Local-energy lower bounds in the ¹Pᵉ sector of the two-electron ion with Z = 1.2

Two electrons move in continuous space around a fixed nucleus of charge 1.2. In atomic units,
H = p₁²/2 + p₂²/2 − 1.2/r₁ − 1.2/r₂ + 1/r₁₂.
The ¹Pᵉ sector has L = 1, even parity and symmetry in the positions of 1 and 2. It has no s orbitals, so its continuum starts at E∞ = −0.18, the 2p energy of the one-electron ion. Bound the bottom E₁ of its spectrum from below without knowing any higher level, with gaps relative to the binding energy B = E∞ − E₁.

Bounds and the final range are rounded outwards (lower ends down, upper ends up). Gaps come from the printed numbers.

Barta's inequality. Every function of the sector with L_z = 1 is A times a function of r₁, r₂, r₁₂, with wⱼ = xⱼ + iyⱼ and A = w₁z₂ − z₁w₂. Exchange symmetry forces a node on r₁ = r₂. Take φ = N exp(−S) with N = A(r₂² − r₁²), which needn't be normalizable. Writing ψ = φf gives ⟨H⟩ = ∫ |φ|² Σᵢ|∇ᵢf|²/(2mᵢ) + ⟨Hφ/φ⟩, so E₁ is at least the infimum of the local energy Hφ/φ = V + Σᵢ(ΔᵢS − |∇ᵢS|² + 2∇ᵢS·∇ᵢN/N)/(2mᵢ), as the kinetic energy annihilates N. The poles of the potential V cancel if S's slope in each distance is exactly that pair's reduced mass times its attraction, divided by 1 plus the order of N's zero where that pair meets, here 1 × 1.2/2 and −0.5 × 1/3. That gives S₀ = 0.6r₁ + 0.6r₂ − (1/6)r₁₂ and, with θᵢ the angle at particle i,
Hφ/φ = −349/900 + 0.1 cos θ₁ + 0.1 cos θ₂ + 1.2/(r₁ + r₂),
whose last term is positive and vanishes far out. The rest is least on a straight line, since a stationary triangle would need all three cosines' coefficients to share a strict sign. With particle 1, 2 or 3 in the middle it is −349/900, −349/900 or −169/900, so E₁ ≥ −349/900. Dropping the repulsion gives −0.26, which is better. From above, 142 Hylleraas terms give E₁ ≤ −0.185015, which sets the scale B ≈ 0.005015.

Cubic corrections. Take S = S₀ + P/(ℓ² + r₁² + r₂²) with ℓ = 10, where the cubic P leaves those slopes unchanged wherever two particles meet. Hφ/φ is concave in P, so the best P solves a convex problem. Its terms were dropped one at a time, always the one least missed on a sample of triangles. The table admits them in the reverse order, and gives the best bound so far:
term added | E₁ ≥ | gap/B
(r₁ + r₂)(r₁r₂ − r₁₂²) | −0.337 | 30
(r₁³ + r₂³) | −0.2494 | 13
r₁₂³ | −0.2457 | 12
(r₁² + r₂²) | −0.2319 | 9.3
[r₁r₂(r₁ + r₂ − r₁₂) + r₁₂(r₁² + r₂²)/2] | −0.2252 | 8.0
r₁₂² | −0.225 | 8.0
With all the terms, ℓ = 5 gives −0.2309, ℓ = 30 gives −0.228 and ℓ = 60 gives −0.2422.

Certificates. Clearing denominators turns Hφ/φ − E into a polynomial of degree 12, and its Bernstein coefficients are checked to be nonnegative on boxes of size and shape that cover all triangles, however large. With P's coefficients rounded, which can cost a little,
P = −0.089(r₁ + r₂)(r₁r₂ − r₁₂²) proves E₁ ≥ −0.338;
P = −0.19(r₁³ + r₂³) − 0.067(r₁ + r₂)(r₁r₂ − r₁₂²) proves E₁ ≥ −0.2503;
P = 3.1(r₁² + r₂²) − 0.4(r₁³ + r₂³) − 0.075r₁₂³ − 0.15(r₁ + r₂)(r₁r₂ − r₁₂²) + 0.071[r₁r₂(r₁ + r₂ − r₁₂) + r₁₂(r₁² + r₂²)/2] proves E₁ ≥ −0.2267. On a few triangles, the local energy of S₀ compares as follows with that for the last P, whose three parts use the unrounded slopes:
r₁, r₂, r₁₂ | Hφ/φ for S₀ | S's three slopes | V | terms linear in S | quadratic term | Hφ/φ
3, 6, 6 | −0.142 | 0.625, 0.544, −0.109 | −0.4333 | 0.5659 | −0.2862 | −0.1536
3, 6, 9 | −0.054 | 0.660, 0.581, −0.123 | −0.489 | 0.645 | −0.250 | −0.094
3, 15, 12 | −0.321 | 0.603, 0.244, −0.0544 | −0.397 | 0.413 | −0.234 | −0.218
6, 9, 12 | −0.152 | 0.561, 0.423, −0.0657 | −0.250 | 0.234 | −0.201 | −0.217
9, 12, 15 | −0.191 | 0.480, 0.340, −0.0307 | −0.167 | 0.115 | −0.157 | −0.209
12, 15, 3 | −0.343 | 0.429, 0.312, −0.118 | 0.153 | −0.142 | −0.169 | −0.158

What holds the cubic bound down at ℓ = 10. The dual optimum (uncertified) is a distribution over the triangles where Hφ/φ is least, here with r₁ ≤ r₂. Each row merges nearby triangles and shows the heaviest:
weight | r₁, r₂, r₁₂
37% | infinitely large, as ≈ 0 : 1.00 : 1.00 (flat)
30% | infinitely large, as 0.21 : 0.82 : 1.00
22% | 8.6, 8.6, 15.9
11% | 2.1, 10.1, 8.0 (flat)
< 1% | all others

Higher degrees. Take S = S₀ + P/(ℓ² + r₁² + r₂²)ⁿ, with P of degree 2n + 1 and ℓ from a coarse scan:
n | coefficients | ℓ | E₁ ≥ | gap/B | seconds
1 | 6 | 10 | −0.225 | 8.0 | 0.6
2 | 23 | 20 | −0.18823 | 0.64 | 2
3 | 55 | 20 | −0.185353 | 0.067 | 20
4 | 106 | 10 | −0.185119 | 0.021 | 90
So −0.185119 ≤ E₁ ≤ −0.185015. The binding energy lies between 0.005015 and 0.005119.